From DQ towards DQG, one inequality at a time: ClPS, (6e, 6o)

The model geometry is Cs, with these bond lengths in Å: P–S 1.91; P–Cl 2.09. Angle: Cl–P–S 110°. H is the Coulomb Hamiltonian of 6 electrons in the 6 natural orbitals of a ¹A′ CASSCF/cc-pVDZ solution, with 21 inner orbitals (17 a′, 4 a″) kept full. This finite model is defined by its integrals in double precision, and its lower bounds say nothing about the continuum.

Orbitals (Cs labels; main atomic weights):
1 (a′): σ(P–Cl); Cl 3p 69%, P 3p 25%
2 (a′): σ(P–S); S 3p 57%, P 3p 36%
3 (a″): π(P–S); S 3p 61%, P 3p 37%
4 (a″): π*(P–S); P 3p 56%, S 3p 38%
5 (a′): σ*(P–S, P–Cl); P 3p 35%, S 3p 27%, P 3s 13%
6 (a′): σ*(P–S, P–Cl); P 3p 43%, Cl 3p 15%, non-valence 24%

The determinant Φ with occupations |222000⟩ lies at −1197.7927 hartree. E is H's lowest singlet eigenvalue, in millihartree (mEh) from there, and −E will be called the correlation energy. Starting from the DQ lower bound, how much does each short violated inequality of type G buy?

Energy bounds are rounded outwards (lower ones down, upper ones up). The gaps and percentages that follow come from the printed numbers.

⟨H⟩ is linear in the one- and two-electron density matrices (the moments), so its minimum under conditions that every state obeys is a lower bound, here certified in interval arithmetic. The minimizing moments are called the optimum. With annihilators a, occupations n = a†a and their total N, ⟨B†B⟩ ≥ 0 for any linear combination B of monomials aa (D), a†a† (Q) or a†a (G). The moments are spin-invariant, and obey the sum rules ⟨X(N − 6)⟩ = ⟨XS_z⟩ = 0 for X = 1 or a†a.

Full CI (95 ¹A′ functions) gives a state Ψ with the leading weights |222000⟩ 0.937, |220200⟩ 0.032, |211110⟩ 0.010, |022011⟩ 0.0037, |202020⟩ 0.0034, |022002⟩ 0.0033 and occupations 1.979, 1.974, 1.919, 0.081, 0.029, 0.018. Ψ proves E ≤ −59.61 and is numerically exact, so a lower bound's gap to that is its own slack. DQ gives E ≥ −224.6, a gap of 277% of the correlation energy, and DQG gives E ≥ −62.17 (4.3%, in 0.2 s). Each step below finds a few monomials that expose a violation in the last optimum, imposes the condition on all their combinations (a small block of its matrix), and minimizes again. Progress is given as a share of the way from DQ to DQG. Moments are uncertified, and those of the DQ optimum include the occupations 1.873, 1.851, 1.849, 0.151, 0.145, 0.131.

Step 1. The optimum violates G on orbitals 2 [σ(P–S)], 3 [π(P–S)], 4 [π*(P–S)] and 5 [σ*(P–S, P–Cl)]. Take B₁ = a†₄↑a₃↑, B₂ = a†₃↓a₄↓ and B₃ = a†₂↑a₅↑.
rounded mean of | Ψ | DQ
B₁†B₁ = n₃↑(1−n₄↑) = n₃↑ − n₃↑n₄↑ | 0.959 | 0.925
B₂†B₂ = (1−n₃↓)n₄↓ = n₄↓ − n₃↓n₄↓ | 0.040 | 0.075
B₃†B₃ = (1−n₂↑)n₅↑ = n₅↑ − n₂↑n₅↑ | 0.010 | 0.072
B₁†B₂ = a†₃↑a₄↑a†₃↓a₄↓ = a†₃↑a†₃↓a₄↓a₄↑ | −0.177 | −0.289
B₁†B₃ = a†₃↑a₄↑a†₂↑a₅↑ = −a†₂↑a†₃↑a₅↑a₄↑ | −0.038 | −0.247
B₂†B₃ = a†₄↓a₃↓a†₂↑a₅↑ = −a†₂↑a†₄↓a₅↑a₃↓ | 0.010 | 0.000
For B = B₁ + 2B₂ + 2B₃, the last column gives ⟨B†B⟩ = 0.925 + 4×0.075 + 4×0.072 − 4×0.289 − 4×0.247 + 8×0.000 = −0.631, against 0.379 in Ψ. Then E ≥ −209.4, up by 15.2, and 9.4% of the way.

Step 2. The optimum violates G on orbitals 1 [σ(P–Cl)], 2 [σ(P–S)], 3 [π(P–S)], 4 [π*(P–S)] and 5, 6 [σ*(P–S, P–Cl)]. Take B₁ = a†₄↓a₃↓, B₂ = a†₁↑a₆↑ and B₃ = a†₂↑a₅↑.
rounded mean of | Ψ | after step 1
B₁†B₁ = n₃↓(1−n₄↓) = n₃↓ − n₃↓n₄↓ | 0.959 | 0.931
B₂†B₂ = (1−n₁↑)n₆↑ = n₆↑ − n₁↑n₆↑ | 0.007 | 0.069
B₃†B₃ = (1−n₂↑)n₅↑ = n₅↑ − n₂↑n₅↑ | 0.010 | 0.069
B₁†B₂ = a†₃↓a₄↓a†₁↑a₆↑ = −a†₁↑a†₃↓a₆↑a₄↓ | −0.020 | −0.269
B₁†B₃ = a†₃↓a₄↓a†₂↑a₅↑ = −a†₂↑a†₃↓a₅↑a₄↓ | −0.058 | −0.253
B₂†B₃ = a†₆↑a₁↑a†₂↑a₅↑ = −a†₂↑a†₆↑a₅↑a₁↑ | 0.005 | 0.000
For B = B₁ + 2B₂ + 2B₃, the last column gives ⟨B†B⟩ = 0.931 + 4×0.069 + 4×0.069 − 4×0.269 − 4×0.253 + 8×0.000 = −0.605, against 0.755 in Ψ. Then E ≥ −200.4, up by 9.0, and 15% of the way.

Step 3. The optimum violates G on orbitals 1 [σ(P–Cl)], 2 [σ(P–S)], 3 [π(P–S)], 4 [π*(P–S)] and 5, 6 [σ*(P–S, P–Cl)]. Take B₁ = a†₅↑a₂↑, B₂ = a†₃↓a₄↓ and B₃ = a†₁↑a₆↑.
rounded mean of | Ψ | after step 2
B₁†B₁ = n₂↑(1−n₅↑) = n₂↑ − n₂↑n₅↑ | 0.983 | 0.931
B₂†B₂ = (1−n₃↓)n₄↓ = n₄↓ − n₃↓n₄↓ | 0.040 | 0.070
B₃†B₃ = (1−n₁↑)n₆↑ = n₆↑ − n₁↑n₆↑ | 0.007 | 0.068
B₁†B₂ = a†₂↑a₅↑a†₃↓a₄↓ = −a†₂↑a†₃↓a₅↑a₄↓ | −0.058 | −0.207
B₁†B₃ = a†₂↑a₅↑a†₁↑a₆↑ = −a†₁↑a†₂↑a₆↑a₅↑ | −0.012 | −0.250
B₂†B₃ = a†₄↓a₃↓a†₁↑a₆↑ = −a†₁↑a†₄↓a₆↑a₃↓ | 0.004 | −0.049
For B = B₁ + 2B₂ + 2B₃, the last column gives ⟨B†B⟩ = 0.931 + 4×0.070 + 4×0.068 − 4×0.207 − 4×0.250 − 8×0.049 = −0.737, against 0.923 in Ψ. Then E ≥ −192.2, up by 8.2, and 20% of the way.

Step 4. The optimum violates G on orbitals 1 [σ(P–Cl)], 2 [σ(P–S)] and 5, 6 [σ*(P–S, P–Cl)]. Take B₁ = a†₆↑a₁↑, B₂ = a†₅↓a₂↓ and B₃ = a†₂↑a₅↑.
rounded mean of | Ψ | after step 3
B₁†B₁ = n₁↑(1−n₆↑) = n₁↑ − n₁↑n₆↑ | 0.987 | 0.937
B₂†B₂ = n₂↓(1−n₅↓) = n₂↓ − n₂↓n₅↓ | 0.983 | 0.937
B₃†B₃ = (1−n₂↑)n₅↑ = n₅↑ − n₂↑n₅↑ | 0.010 | 0.063
B₁†B₂ = a†₁↑a₆↑a†₅↓a₂↓ = −a†₁↑a†₅↓a₆↑a₂↓ | 0.003 | 0.002
B₁†B₃ = a†₁↑a₆↑a†₂↑a₅↑ = −a†₁↑a†₂↑a₆↑a₅↑ | −0.012 | −0.209
B₂†B₃ = a†₂↓a₅↓a†₂↑a₅↑ = a†₂↑a†₂↓a₅↓a₅↑ | −0.061 | −0.208
For B = B₁ + B₂ + 4B₃, the last column gives ⟨B†B⟩ = 0.937 + 0.937 + 16×0.063 + 2×0.002 − 8×0.209 − 8×0.208 = −0.450, against 1.552 in Ψ. Then E ≥ −190.8, up by 1.4, and 21% of the way.

Step 5. The optimum violates G on orbitals 2 [σ(P–S)] and 3 [π(P–S)]. Take B₁ = a†₃↑a₂↓ and B₂ = a†₂↑a₃↓.
rounded mean of | Ψ | after step 4
B₁†B₁ = n₂↓(1−n₃↑) = n₂↓ − n₂↓n₃↑ | 0.035 | 0.011
B₂†B₂ = (1−n₂↑)n₃↓ = n₃↓ − n₂↑n₃↓ | 0.008 | 0.001
B₁†B₂ = a†₂↓a₃↑a†₂↑a₃↓ = −a†₂↑a†₂↓a₃↓a₃↑ | −0.004 | −0.012
In the last column the cross term's size exceeds the Cauchy–Schwarz limit √(0.011×0.001) = 0.003. For B = B₁ + B₂, ⟨B†B⟩ = 0.011 + 0.001 − 2×0.012 = −0.012, against 0.035 in Ψ. Then E ≥ −190.7, up by 0.1, and 21% of the way.

Step 6. The optimum violates G on orbitals 1 [σ(P–Cl)], 3 [π(P–S)], 4 [π*(P–S)] and 6 [σ*(P–S, P–Cl)]. Take B₁ = a†₄↓a₃↓, B₂ = a†₃↑a₄↑ and B₃ = a†₁↑a₆↑.
rounded mean of | Ψ | after step 5
B₁†B₁ = n₃↓(1−n₄↓) = n₃↓ − n₃↓n₄↓ | 0.959 | 0.924
B₂†B₂ = (1−n₃↑)n₄↑ = n₄↑ − n₃↑n₄↑ | 0.040 | 0.076
B₃†B₃ = (1−n₁↑)n₆↑ = n₆↑ − n₁↑n₆↑ | 0.007 | 0.058
B₁†B₂ = a†₃↓a₄↓a†₃↑a₄↑ = a†₃↑a†₃↓a₄↓a₄↑ | −0.177 | −0.204
B₁†B₃ = a†₃↓a₄↓a†₁↑a₆↑ = −a†₁↑a†₃↓a₆↑a₄↓ | −0.020 | −0.179
B₂†B₃ = a†₄↑a₃↑a†₁↑a₆↑ = −a†₁↑a†₄↑a₆↑a₃↑ | 0.006 | −0.002
For B = B₁ + 2B₂ + 2B₃, the last column gives ⟨B†B⟩ = 0.924 + 4×0.076 + 4×0.058 − 4×0.204 − 4×0.179 − 8×0.002 = −0.088, against 0.407 in Ψ. Then E ≥ −190.1, up by 0.6, and 21% of the way.

Step 7. The optimum violates G on orbitals 1 [σ(P–Cl)] and 2 [σ(P–S)]. For B = a†₁↑a₂↓, B†B = (1−n₁↑)n₂↓ = n₂↓ − n₁↑n₂↓ has the mean 0.010 in Ψ, but −0.006 in that optimum. Then E ≥ −190.0, up by 0.1, and 21% of the way.

Step 8. The optimum violates G on orbitals 1 [σ(P–Cl)], 2 [σ(P–S)], 3 [π(P–S)], 4 [π*(P–S)] and 5, 6 [σ*(P–S, P–Cl)]. Take B₁ = a†₄↑a₃↑, B₂ = a†₂↓a₅↓ and B₃ = a†₁↑a₆↑.
rounded mean of | Ψ | after step 7
B₁†B₁ = n₃↑(1−n₄↑) = n₃↑ − n₃↑n₄↑ | 0.959 | 0.924
B₂†B₂ = (1−n₂↓)n₅↓ = n₅↓ − n₂↓n₅↓ | 0.010 | 0.064
B₃†B₃ = (1−n₁↑)n₆↑ = n₆↑ − n₁↑n₆↑ | 0.007 | 0.057
B₁†B₂ = a†₃↑a₄↑a†₂↓a₅↓ = −a†₂↓a†₃↑a₅↓a₄↑ | −0.058 | −0.196
B₁†B₃ = a†₃↑a₄↑a†₁↑a₆↑ = −a†₁↑a†₃↑a₆↑a₄↑ | −0.012 | −0.182
B₂†B₃ = a†₅↓a₂↓a†₁↑a₆↑ = −a†₁↑a†₅↓a₆↑a₂↓ | 0.003 | 0.001
For B = B₁ + 2B₂ + 2B₃, the last column gives ⟨B†B⟩ = 0.924 + 4×0.064 + 4×0.057 − 4×0.196 − 4×0.182 + 8×0.001 = −0.096, against 0.771 in Ψ. Then E ≥ −189.0, up by 1.0, and 22% of the way.

Step 9. The optimum violates G on orbitals 3 [π(P–S)], 4 [π*(P–S)] and 6 [σ*(P–S, P–Cl)]. Take B₁ = a†₃↑a₆↓ and B₂ = a†₄↑a₆↓.
rounded mean of | Ψ | after step 8
B₁†B₁ = (1−n₃↑)n₆↓ = n₆↓ − n₃↑n₆↓ | 0.002 | 0.046
B₂†B₂ = (1−n₄↑)n₆↓ = n₆↓ − n₄↑n₆↓ | 0.007 | −0.001
B₁†B₂ = −n₆↓a†₄↑a₃↑ | 0.000 | 0.014
The last column's −0.001 for B₂ is already impossible, and the cross term makes it worse. For B = B₁ − 3B₂, ⟨B†B⟩ = 0.046 − 9×0.001 − 6×0.014 = −0.047, against 0.065 in Ψ. Then E ≥ −188.8, up by 0.2, and 22% of the way.

Step 10. The optimum violates G on orbitals 2 [σ(P–S)], 3 [π(P–S)], 4 [π*(P–S)] and 6 [σ*(P–S, P–Cl)]. Take B₁ = a†₄↑a₃↑, B₂ = a†₃↓a₄↓ and B₃ = a†₂↑a₆↑.
rounded mean of | Ψ | after step 9
B₁†B₁ = n₃↑(1−n₄↑) = n₃↑ − n₃↑n₄↑ | 0.959 | 0.925
B₂†B₂ = (1−n₃↓)n₄↓ = n₄↓ − n₃↓n₄↓ | 0.040 | 0.075
B₃†B₃ = (1−n₂↑)n₆↑ = n₆↑ − n₂↑n₆↑ | 0.002 | 0.050
B₁†B₂ = a†₃↑a₄↑a†₃↓a₄↓ = a†₃↑a†₃↓a₄↓a₄↑ | −0.177 | −0.200
B₁†B₃ = a†₃↑a₄↑a†₂↑a₆↑ = −a†₂↑a†₃↑a₆↑a₄↑ | 0.018 | 0.146
B₂†B₃ = a†₄↓a₃↓a†₂↑a₆↑ = −a†₂↑a†₄↓a₆↑a₃↓ | −0.004 | 0.007
For B = B₁ + 3B₂ − 3B₃, the last column gives ⟨B†B⟩ = 0.925 + 9×0.075 + 9×0.050 − 6×0.200 − 6×0.146 − 18×0.007 = −0.152, against 0.239 in Ψ. Then E ≥ −188.6, up by 0.2, and 22% of the way.

Some later steps, taken in the same way:
step | type | the block's lowest eigenvalue | E ≥ | of the way | gap over −E
15 | G | −0.0061 | −187.0 | 23% | 214%
20 | G | −0.0043 | −186.3 | 24% | 213%
30 | G | −0.0011 | −185.8 | 24% | 212%
38 | G | −0.000052 | −185.7 | 24% | 212%

At step 10, withdrawing the block of step 1, 2, 3, 4, 5, 6, 7, 8, 9 or 10 would cost 10.1, 0.2, 4.6, 2.5, 0.1, 0.9, 0.3, 1.4, 0.3 or 0.2 mEh. After step 38 the search finds nothing more to add. After step 38, the whole matrix still has an eigenvalue of −0.61 in G.